Spin-3/2 Ising model on the kagome lattice, with J₁, J₂, J₃ and D

The infinite kagome lattice consists of the integer points (x, y) with x and y not both even, with metric R² = x² + xy + y². Each site has a doubled spin S = ±1 or ±3, and H = Σ J SᵢSⱼ + Σ D Sᵢ², counting each pair once, with couplings labelled by symmetry class.

class | R² | example | pairs per site
1 | 1 | (1,0) to (0,1) | 2
2 | 3 | (−1,0) to (0,1) | 2
3 | 4 | (0,1) to (2,1), a site at its midpoint | 2

Bound the ground-state energy per site, E₀, for (J₁, J₂, J₃, D) = (4, −1, 1, 5), (−6, 2, 2, −1), (3, 2, 3, 3), (5, −5, −4, 12), (5, 2, 4, 10), (10, 1, 2, 1) and (−5, 1, 1, 5).

With spatial averages Q = ⟨S²⟩ and C = ⟨SᵢSⱼ⟩, the energy per site is E = 2J₁C₁ + 2J₂C₂ + 2J₃C₃ + DQ. An inequality that holds in every state of a small cluster can be averaged over all the cluster's symmetry images. That makes it a linear constraint on these moments in any configuration, periodic or not. Below, a, b, c, … are the values on a cluster's sites, in order, and brackets give the classes of their pairs. Each step adds a constraint that the last optimum violates, and minimizes E again. The steps were picked from a wider search, with the final certificate known.

For (4, −1, 1, 5), E = 5Q + 8C₁ − 2C₂ + 2C₃. Term by term, E ≥ −103 at the moments (Q, C₁, C₂, C₃) = (1, −9, 9, −9).
On the pair a (1,0), b (0,1) [in class 1], ⟨(a+b)²⟩ = 2Q + 2C₁, so L₁ = Q + C₁ ≥ 0. It was −8 at the last optimum; now linear programming gives E ≥ −63 at (9, −9, 9, −9).
On the equilateral triangle a (1,0), b (0,1), c (1,1) [all pairs in class 1], ⟨(a+b+c)²⟩ = 3Q + 6C₁ ≥ 1, as the sum is odd, so L₂ = −1 + 3Q + 6C₁ ≥ 0. It was −28; now E ≥ −101/3 at (1, −1/3, 9, −9).
On (−1,0), (0,1) [in class 2], ⟨(b−a)²⟩ = 2Q − 2C₂, so L₃ = Q − C₂ ≥ 0. It was −8; now E ≥ −77/3 at (9, −13/3, 9, −9).
On (0,1), (1,1), (2,1) [ab, bc in class 1; ac in 3], (a+b+c)² ≥ 1 gives L₄ = −1 + 3Q + 4C₁ + 2C₃ ≥ 0. It was −28/3; now E ≥ −49/3 at (9, −13/3, 9, −13/3).
On the sites of L₂, ab + ac + bc ≥ −9 in all 4³ states, so L₅ = 3 + C₁ ≥ 0. It was −4/3; now E ≥ −11 at (19/3, −3, 19/3, −3).
The certificate is E + 11 = 2L₃ + L₄ + 4L₅, in which no term is negative. From above, a search of periodic cells suggests S = −3 where x − y ≡ 0 mod 3; S = +3 for 2; otherwise S = +1 (9-site √3×√3 cell). Per cell SᵢSⱼ sums to −54 over 18, 114 over 18 and −54 over 18 pairs, which matches the optimum, so E₀ = −11.
Relative to the ordering energy (a uniformly random configuration’s energy minus this one’s), 25 + 11 = 36, the gap went 256%, 144%, 63%, 41%, 15%, 0, and dropping one constraint reopens it to 15% (L₃), 33% (L₄) or 15% (L₅). For general couplings the multipliers are (2J₂ − 3J₃ + D)/3 on L₂, −2J₂ on L₃, J₃ on L₄ and 2J₁ − 4J₂ + 2J₃ − 2D on L₅. Varying J₃ alone, the proof holds for 0 ≤ J₃ ≤ 1.

For (−6, 2, 2, −1), E = −Q − 12C₁ + 4C₂ + 4C₃. With L₁ to L₅, E ≥ −189 at (9, 9, −9, −9).
On the sites of L₄, (a−b+c)² ≥ 1 gives L₆ = −1 + 3Q − 4C₁ + 2C₃ ≥ 0. It was −28; now E ≥ −133 at (9, 9, −9, 5).
On (1,0), (−1,1), (0,1) [ac, bc in 1; ab in 2], (a+b−c)² ≥ 1 gives L₇ = −1 + 3Q − 4C₁ + 2C₂ ≥ 0. It was −28; now E ≥ −105 at (9, 2, −9, −9).
On (1,−1), (−1,0), (0,1) [all pairs in class 2], (a+b+c)² ≥ 1 gives L₈ = −1 + 3Q + 6C₂ ≥ 0. It was −28; now E ≥ −287/3 at (9, 13/3, −13/3, −13/3).
On the sites of L₄, −ab + ac − bc ≥ −9 in all 4³ states, so L₉ = 9 − 2C₁ + C₃ ≥ 0. It was −4; now E ≥ −239/3 at (9, 13/3, −13/3, −1/3).
On the sites of L₇, ab − ac − bc ≥ −9 in all 4³ states, so L₁₀ = 9 − 2C₁ + C₂ ≥ 0. It was −4; now E ≥ −215/3 at (9, 7/3, −13/3, −13/3).
On the sites of L₈, ab + ac + bc ≥ −9 in all 4³ states, so L₁₁ = 3 + C₂ ≥ 0. It was −4/3; now E ≥ −69 at (9, 3, −3, −3).
The certificate is E + 69 = 4L₉ + 2L₁₀ + 2L₁₁ + (9 − Q). Take S = −3 where y ≡ 0, 3 mod 4; otherwise S = +3 (6-site cell). Per cell SᵢSⱼ sums to 36 over 12, −36 over 12 and −36 over 12 pairs, which matches the optimum, so E₀ = −69.
Relative to the ordering energy, −5 + 69 = 64, the gap went 188%, 100%, 56%, 42%, 17%, 4.2%, 0, and dropping one constraint reopens it to 25% (L₉), 13% (L₁₀) or 4.2% (L₁₁). As C₁ = 3 − (1/2)L₁₀ + (1/2)L₁₁, any configuration within ε of E₀ has 3 − (1/4)ε ≤ C₁ ≤ 3 + (1/4)ε.

For (3, 2, 3, 3), E = 3Q + 6C₁ + 4C₂ + 6C₃. With L₁ to L₁₁, E ≥ −51 at (9, −2, −3, −9).
On (1,0), (0,1), (2,1) [ab in 1; ac in 2; bc in 3], (a+b+c)² ≥ 1 gives L₁₂ = −1 + 3Q + 2C₁ + 2C₂ + 2C₃ ≥ 0. It was −2; now E ≥ −47 at (9, −2, −2, −9).
On the sites of L₁₂, (a+2b+2c)² ≥ 1 gives L₁₃ = −1 + 9Q + 4C₁ + 4C₂ + 8C₃ ≥ 0. It was −8; now E ≥ −45 at (9, −3, −3, −7).
On the sites of L₄, ab + ac + bc ≥ −9 in all 4³ states, so L₁₄ = 9 + 2C₁ + C₃ ≥ 0. It was −4; now E ≥ −37 at (9, −1/3, −3, −25/3).
On the rectangle a (1,0), b (0,1), c (2,1), d (1,2) [ab, cd in 1; ac, bd in 2; ad, bc in 3], ⟨(a+b+c+d)²⟩ = 4Q + 4C₁ + 4C₂ + 4C₃, so L₁₅ = Q + C₁ + C₂ + C₃ ≥ 0. It was −8/3; now E ≥ −27 at (9, 0, 0, −9).
The certificate is E + 27 = L₁₄ + 4L₁₅ + (9 − Q) + (9 + C₃). Take S = −3 at (1,0), (3,0), (0,1), (1,1), (0,3), (3,3); otherwise S = +3, with periods (4,0), (0,4) (12-site 2×2 cell). Per cell SᵢSⱼ sums to 0 over 24, 0 over 24 and −216 over 24 pairs, which matches the optimum, so E₀ = −27.
Relative to the ordering energy, 15 + 27 = 42, the gap went 57%, 48%, 43%, 24%, 0, and dropping one constraint reopens it to 9.5% (L₁₄) or 24% (L₁₅). The simpler choice of S = −1 where 2x + y ≡ 0, 1 mod 4; otherwise S = +1 (6-site cell) has moments (1, −1/3, 1/3, −1/3), so the certificate's nonzero terms are L₁₄ = 8, L₁₅ = 2/3, 9 − Q = 8 and 9 + C₃ = 26/3, and it lies 8 + 4·(2/3) + 8 + 26/3 = 82/3 above the lower bound.

For (5, −5, −4, 12), E = 12Q + 10C₁ − 10C₂ − 8C₃. With L₁ to L₁₅, E ≥ −268/3 at (19/3, −3, 19/3, 9).
On (0,1), (2,1) [in class 3], ⟨(a−b)²⟩ = 2Q − 2C₃, so L₁₆ = Q − C₃ ≥ 0. It was −8/3; now E ≥ −84 at (9, −3, 9, 9).
On the sites of L₁₂, (a+b−c)² ≥ 1 gives L₁₇ = −1 + 3Q + 2C₁ − 2C₂ − 2C₃ ≥ 0. It was −16; now E ≥ −20 at (9, −3, 9, 1).
On the sites of L₁₂, (2a+b−2c)² ≥ 1 gives L₁₈ = −1 + 9Q + 4C₁ − 8C₂ − 4C₃ ≥ 0. It was −8; now E ≥ −16 at (9, −3, 7, 3).
On the sites of L₁₅, ⟨(a+b−c−d)²⟩ = 4Q + 4C₁ − 4C₂ − 4C₃, so L₁₉ = Q + C₁ − C₂ − C₃ ≥ 0. It was −4; now E ≥ 4/3 at (1, −1/3, 1, −1/3).
The certificate is E − 4/3 = (1/3)L₂ + 2L₃ + 8L₁₉ + (−1 + Q). Take S = +1 where x − y ≡ 0 mod 3; otherwise S = −1 (9-site √3×√3 cell). Per cell SᵢSⱼ sums to −6 over 18, 18 over 18 and −6 over 18 pairs, which matches the optimum, so E₀ = 4/3.
Relative to the ordering energy, 60 − 4/3 = 176/3, the gap went 155%, 145%, 36%, 30%, 0, and dropping one constraint reopens it to 30% (L₁₉). Dropping just L₂ or L₃ costs nothing. For general couplings the multipliers are (J₁ + J₃)/3 on L₂, 2J₃ − 2J₂ on L₃, −2J₃ on L₁₉ and 2J₂ + D − J₁ − J₃ on (−1 + Q). Varying D alone, the proof holds for D ≥ 11. Below 11 the structure is beaten by S = −3 where x − y ≡ 0 mod 3; S = +3 for 2; otherwise S = +1 (9-site √3×√3 cell), with moments (19/3, −3, 19/3, −3).

For (5, 2, 4, 10), E = 10Q + 10C₁ + 4C₂ + 8C₃. With L₁ to L₁₉, E ≥ 2 at (1, 0, 0, −1).
The certificate is E − 2 = (7/4)L₄ + (1/4)L₆ + 4L₁₅. Take S = −1 at (1,0), (3,0), (0,1), (3,1), (0,3), (1,3); otherwise S = +1, with periods (4,0), (0,4) (12-site 2×2 cell). Per cell SᵢSⱼ sums to 0 over 24, 0 over 24 and −24 over 24 pairs, which matches the optimum, so E₀ = 2.
Relative to the ordering energy, 50 − 2 = 48, dropping one constraint reopens the gap to 18% (L₄) or 14% (L₁₅). Dropping just L₆ costs nothing. The simpler choice of S = −1 where 2x + y ≡ 0, 1 mod 4; otherwise S = +1 (6-site cell) has moments (1, −1/3, 1/3, −1/3), so the certificate's nonzero terms are L₆ = 8/3 and L₁₅ = 2/3, and it lies (1/4)·(8/3) + 4·(2/3) = 10/3 above the lower bound.

For (10, 1, 2, 1), E = Q + 20C₁ + 2C₂ + 4C₃. With L₁ to L₁₉, E ≥ −69 at (9, −3, −3, −3).
On a (1,0), b (0,1), c (1,1), d (2,1), e (1,2), add these lines, whose means follow the arrows:
  ab + ac + bc + cd + ce + de → 6C₁
  ad + be → 2C₂
  ae + bd → 2C₃
Over 4⁵ states the least sum is −18, so L₂₀ = 9 + 3C₁ + C₂ + C₃ ≥ 0. It was −6; now E ≥ −179/3 at (19/3, −3, 3, −3).
On a (2,−1), b (1,0), c (3,0), d (0,1), e (1,1), f (2,1), g (1,2), add:
  3(b² + d² + e² + f² + g²) → 15Q
  10(bd + be + de + ef + eg + fg) + 4(ab + cf) → 68C₁
  6(bf + dg) + 2(ae + ce) − 2ac → 14C₂
  6(bg + df) + 4(ad + cg) → 20C₃
Over 4⁷ states the least sum is −99, so L₂₁ = 99 + 15Q + 68C₁ + 14C₂ + 20C₃ ≥ 0. It was −28; now E ≥ −289/5 at (41/5, −3, 3, −3).
The certificate is E + 289/5 = (136/15)L₅ + (8/5)L₁₄ + (16/15)L₂₀ + (1/15)L₂₁. Take S = +1 at (1,−1), (−1,0), (0,1); S = −3 at (−1,−1), (2,−1), (4,−1), (1,1), (3,1), (4,1), (−1,2), (1,2), (−1,3), (2,3), (1,4), (3,4); otherwise S = +3, with periods (6,0), (0,6) (27-site 3×3 cell). Per cell SᵢSⱼ sums to −162 over 54, 174 over 54 and −162 over 54 pairs, and the moments are (73/9, −3, 29/9, −3), so −289/5 ≤ E₀ ≤ −517/9. The gap, (16/15)·(2/9) + (1/15)·(16/9) = 16/45, comes from L₂₀ = 2/9 and L₂₁ = 16/9. The search did not close it.
Relative to the ordering energy, 5 + 517/9 = 562/9, the gap went 19%, 3.6%, 0.57%, and dropping one constraint widens it to 19% (L₅), 9.4% (L₁₄), 2.0% (L₂₀) or 3.6% (L₂₁). The simpler choice of S = +1 where 2x + y ≡ 0 mod 6; S = −1 for 3; S = −3 for 1, 4; otherwise S = +3 (9-site √3×√3 cell) has moments (19/3, −3, 53/9, −3), so the certificate's nonzero terms are L₂₀ = 26/9 and L₂₁ = 112/9, and it lies (16/15)·(26/9) + (1/15)·(112/9) = 176/45 above the lower bound.

For (−5, 1, 1, 5), E = 5Q − 10C₁ + 2C₂ + 2C₃. With L₁ to L₂₁, E ≥ −59/3 at (19/3, 23/3, 19/3, 19/3).
On the sites of L₁, ⟨(a−b)²⟩ = 2Q − 2C₁, so L₂₂ = Q − C₁ ≥ 0. It was −4/3; now E ≥ −17 at (19/3, 19/3, 11/3, 11/3).
On the sites of L₇, (2a+2b−3c)² ≥ 1 gives L₂₃ = −1 + 17Q − 24C₁ + 8C₂ ≥ 0. It was −16; now E ≥ −13 at (19/3, 19/3, 17/3, 11/3).
On the sites of L₇, 3a² + 3b² + 9c² + 8ab − 12ac − 12bc ≥ −9 in all 4³ states, so L₂₄ = 9 + 15Q − 24C₁ + 8C₂ ≥ 0. It was −8/3; now E ≥ −37/3 at (19/3, 19/3, 6, 11/3).
On the sites of L₂₀, add:
  10c² + a² + b² + d² + e² → 14Q
  2(ab + de) − 8(ac + bc + cd + ce) → −28C₁
  2(ad + be) → 4C₂
  4(ae + bd) → 8C₃
Over 4⁵ states the least sum is −26, so L₂₅ = 13 + 7Q − 14C₁ + 2C₂ + 4C₃ ≥ 0. It was −14/3; now E ≥ −137/13 at (101/13, 101/13, 99/13, 85/13).
On a (1,−2), b (0,−1), c (1,−1), d (−1,0), e (1,0), f (−2,1), g (−1,1), k (0,1), l (1,1), add:
  9(b² + c² + d² + e² + g² + k²) → 54Q
  −2(ab + ac + df + el + fg + kl) − 12(bc + dg + ek) − 16(bd + ce + gk) → −96C₁
  4(be + bg + cd + ck + dk + eg) → 24C₂
  2(ad + ae + bf + cl + fk + gl) → 12C₃
Over 4⁹ states the least sum is −54, so L₂₆ = 9 + 9Q − 16C₁ + 4C₂ + 2C₃ ≥ 0. It was −24/13; now E ≥ −49/5 at (37/5, 109/15, 37/5, 83/15).
The certificate is E + 49/5 = (2/5)L₉ + (1/5)L₂₅ + (2/5)L₂₆. Take S = +1 where y ≡ 0, 4 mod 8; S = −3 for 1, 2, 3; otherwise S = +3 (12-site cell). Per cell SᵢSⱼ sums to 144 over 24, 72 over 24 and 72 over 24 pairs, and the moments are (23/3, 6, 3, 3), so −49/5 ≤ E₀ ≤ −29/3. The gap, (1/5)·(2/3) = 2/15, comes from L₂₅ = 2/3. The search did not close it.
Relative to the ordering energy, 25 + 29/3 = 104/3, the gap went 29%, 21%, 9.6%, 7.7%, 2.5%, 0.38%, and dropping one constraint widens it to 1.9% (L₉), 1.9% (L₂₅) or 2.5% (L₂₆). The simpler choice of S = +3 everywhere has moments (9, 9, 9, 9), so the certificate's nonzero term is L₂₅ = 4, and it lies (1/5)·4 = 4/5 above the lower bound.

The searches whose results were kept took 1 s.